Anticommutators of three-fermion operators for the Hubbard model on an infinite decorated chain of three sites per cell

The number of electrons is free. h is the hopping below for each spin, plus U(n↑ − ½)(n↓ − ½) on each site of one cell. H is the sum of h over all shifts of the site numbers by multiples of 3. Enclose the ground-state energy per cell, e₀, for
  (a) the hopping (−2c₁†c₂ − 3c₁†c₃ − 3c₂†c₅ + h.c.), with U = 32
  (b) the hopping (−3c₁†c₂ − c₁†c₃ − 3c₂†c₅ + h.c.), with U = 8
  (c) the hopping (−2c₁†c₂ − c₁†c₃ − 3c₂†c₅ + h.c.), with U = 32, 8, 32 site by site
  (d) the hopping (−2c₁†c₂ − 2c₁†c₃ − c₂†c₅ + h.c.), with U = 32, 32, 24 site by site

Bounds are rounded outwards (lower ones down, upper ones up). Percentages come from the rounded numbers as printed.

(a) For the annihilator χ of one site and spin, let ζ = 2n − 1 for the opposite spin there. Let η be (U/8)ζχ plus each neighbour's annihilator times a share of that bond's hopping. Then η†η + ηη† is the number r², the sum of the squared coefficients. With A = rχ + η and B = rχ − η, A†A + BB† = 2r(r + K), where K is the site's shares of the bonds plus half its interaction. So K ≥ −r. Take, for one translate of each site,
  at c₁, η = 4ζc₁ − c₂ − (3/2)c₃, r² = 16 + 1 + 9/4 = 77/4
  at c₅, η = 4ζc₅ − (3/2)c₂ − c₄ − (3/2)c₈, r² = 16 + 9/4 + 1 + 9/4 = 43/2
  at c₃, η = 4ζc₃ − (3/2)c₁, r² = 16 + 9/4 = 73/4
Each bond's two shares add up to its hopping, so H is the sum of the K over sites and spins, and e₀ ≥ −2(√77/2 + √86/2 + √73/2) = −√73 − √77 − √86 ≥ −26.5926.

For an upper bound, use a product of dimers, between which hopping has mean 0. A dimer with hopping t and repulsions U and U′ has the ground-state energy −√(4t² + (U + U′)²/16), and a lone electron has −U/4. Take the dimers 1–3, 4–6 and 5–8, repeated every six sites. Averaging over two cells, e₀ ≤ (−√(36 + 256) − √(36 + 256) − √(36 + 256))/2 = −3√73 ≤ −25.6320.

Hence −26.5926 ≤ e₀ ≤ −25.6320, a gap of 59% of the trial energy's depth below the level of separate atoms (at −24).

(b) Take, for one translate of each site,
  at c₁, η = ζc₁ − c₂ − (1/2)c₃, r² = 1 + 1 + 1/4 = 9/4
  at c₅, η = ζc₅ − (3/2)c₂ − 2c₄ − (3/2)c₈, r² = 1 + 9/4 + 4 + 9/4 = 19/2
  at c₃, η = ζc₃ − (1/2)c₁, r² = 1 + 1/4 = 5/4
So e₀ ≥ −2(3/2 + √38/2 + √5/2) = −3 − √5 − √38 ≥ −11.4005.

Take the dimer 1–2 in every cell, and one electron on each remaining site. Then e₀ ≤ −√(36 + 16) − 2 = −2 − 2√13 ≤ −9.2111.

Hence −11.4005 ≤ e₀ ≤ −9.2111, a gap of 68% of the trial energy's depth below the level of separate atoms (at −6).

(c) Take, for one translate of each site,
  at c₁, η = 4ζc₁ − (3/2)c₂ − (1/2)c₃, r² = 16 + 9/4 + 1/4 = 37/2
  at c₅, η = ζc₅ − (3/2)c₂ − (1/2)c₄ − (3/2)c₈, r² = 1 + 9/4 + 1/4 + 9/4 = 23/4
  at c₃, η = 4ζc₃ − (1/2)c₁, r² = 16 + 1/4 = 65/4
So e₀ ≥ −2(√74/2 + √23/2 + √65/2) = −√23 − √65 − √74 ≥ −21.4605.

Take the dimers 1–3, 4–6 and 5–8, repeated every six sites. Averaging over two cells, e₀ ≤ (−√(4 + 256) − √(4 + 256) − √(36 + 16))/2 = −√13 − 2√65 ≤ −19.7300.

Hence −21.4605 ≤ e₀ ≤ −19.7300, a gap of 100% of the trial energy's depth below the level of separate atoms (at −18).

(d) Take, for one translate of each site,
  at c₁, η = 4ζc₁ − c₂ − c₃, r² = 16 + 1 + 1 = 18
  at c₅, η = 4ζc₅ − (1/2)c₂ − c₄ − (1/2)c₈, r² = 16 + 1/4 + 1 + 1/4 = 35/2
  at c₃, η = 3ζc₃ − c₁, r² = 9 + 1 = 10
So e₀ ≥ −2(3√2 + √70/2 + √10) = −6√2 − 2√10 − √70 ≥ −23.1765.

Take the dimers 1–3, 4–6 and 5–8, repeated every six sites. Averaging over two cells, e₀ ≤ (−√(16 + 196) − √(16 + 196) − √(4 + 256))/2 = −2√53 − √65 ≤ −22.6224.

Hence −23.1765 ≤ e₀ ≤ −22.6224, a gap of 89% of the trial energy's depth below the level of separate atoms (at −22).